Anharmonic zero-point energy of HNO

In dimensionless normal coordinates q ∈ ℝ³, without rotational and Coriolis terms, model HNO by H = Σωᵢ(pᵢ² + qᵢ²)/2 + V₃ + V₄ + Σqᵢ⁶, with pᵢ = −i∂ᵢ. In cm⁻¹, ω₁ = 2840 (N–H stretch), ω₂ = 1666 (N–O stretch) and ω₃ = 1566 (bend), and

V₃ = −412q₁³ + 142q₁²q₂ − 120q₁²q₃ − 69q₁q₂² + 128q₁q₃² − 90q₂³ + 47q₂²q₃ − 80q₂q₃²,
V₄ = 72q₁⁴ − 27q₁³q₂ + 34q₁³q₃ − 111q₁²q₃² + 40q₁q₂q₃² + 7.1q₂⁴ + 4.1q₂²q₃² + 1.5q₃⁴.

These are the leading terms, rounded, of a fit to B3LYP/def2-TZVPP gradients, and the sextic wall is added by hand. Bound the lowest eigenvalue E. All claims are about this model, not about experiment.

Bounds, including any figure marked "at least", are rounded outwards (lower ones down, upper ones up), and the threshold for t is rounded up. Widths and percentages come from the printed numbers.

The wall is needed. Without it, the potential along q = t(1, 0, 1) is 2203t² − 404t³ − 3.5t⁴, negative beyond t = 5.22, so a wave packet moved out there has arbitrarily low energy.

The harmonic ground state has energy 3036, plus ¾(72 + 7.1 + 1.5) + ¼(−111 + 4.1) = 33.725 from V₄ and 5.625 from the wall. So E ≤ 3075.35. At second order, V₃'s mean slopes lower this by 588.5²/5680 + 104²/3332 + 36.5²/3132 = 64.65, and its three-quantum states by 18.67 (14.94 from q₁³). The result, 2992.03, is no bound.

For polynomials Wᵢ(q), ‖(∂ᵢ + Wᵢ)ψ‖² ≥ 0 says that pᵢ² ≥ ∂ᵢWᵢ − Wᵢ². So E ≥ L if the potential plus Σωᵢ(∂ᵢWᵢ − Wᵢ²)/2 − L is a sum of squares. A semidefinite program finds W and a Gram matrix of size 20, which are then made exact and checked. The slack is the distance from L to the best upper bound, 2999.90, relative to the 75.5 by which the harmonic state lies above that.

terms in Wᵢ | coefficients | L | slack | time
linear | 12 | 2095.3 | 1200% | 100 ms
linear, and qᵢ², qᵢ³ | 18 | 2830.6 | 224% | 90 ms
any quadratic (without qᵢ³) | 30 | 2627.8 | 493% | 100 ms
cubic in qᵢ and one other mode | 48 | 2977.7 | 29% | 200 ms
any cubic | 60 | 2987.2 | 17% | 400 ms

Ritz's method gives E ≤ 3014.90 with up to 2 quanta (10 states), 3000.10 with up to 4 quanta (35 states), 2999.93 with up to 6 quanta (84 states) and 2999.90 with up to 14 quanta (680 states).

The last certificate's largest terms are

W₁ ≈ 0.991q₁ − 0.138q₁² − 0.135 + 0.034q₁q₂ − 0.029q₁q₃
W₂ ≈ 1.002q₂ − 0.053q₂² − 0.039 − 0.024q₁q₂ + 0.024q₁²
W₃ ≈ 0.99q₃ + 0.05q₁q₃ − 0.042q₁²q₃ − 0.033q₂q₃ − 0.021q₁²

To first order, −412q₁³ calls for 3·(−412)/8520 = −0.15 as the coefficient of q₁² in W₁; the optimum has −0.14. The dual program is a relaxation: it minimizes the energy over moments of q that obey just these inequalities. The next table gives the fall in L when one Wᵢ alone is kept linear, and uncertified moments for linear W / cubic W / the best Ritz state.

mode | loss | ⟨q⟩ | ⟨q²⟩ | ⟨q⁴⟩
1 (2840) | 300 | 0.130 / 0.210 / 0.200 | 0.825 / 0.583 / 0.564 | 15.37 / 0.79 / 1.00
2 (1666) | 72 | −0.019 / 0.059 / 0.059 | 0.597 / 0.508 / 0.505 | 4.29 / 0.77 / 0.77
3 (1566) | 26 | −0.026 / 0.022 / 0.021 | 0.801 / 0.512 / 0.510 | 16.36 / 0.79 / 0.78

Of the first row's slack, the second row (one-mode terms) removes 81%, and the fourth (those and pairs of modes) 98%. For this model of HNO, 2987.2 ≤ E ≤ 2999.90, a width of 0.42% of E. The harmonic value 3036 is too high by at least 36, and the second-order one is not excluded. With the wall raised from 1, the same methods give [2998, 3014] (width 16) at 3 and [3026, 3055] (width 29) at 10.

Gaps and ratios use the printed bounds unless stated. Intermediate decimals and uncertified values are each rounded from full precision, but the second-order result uses the printed terms. The final lower bound is the row 'any cubic', and needs its whole certificate, not just the terms printed.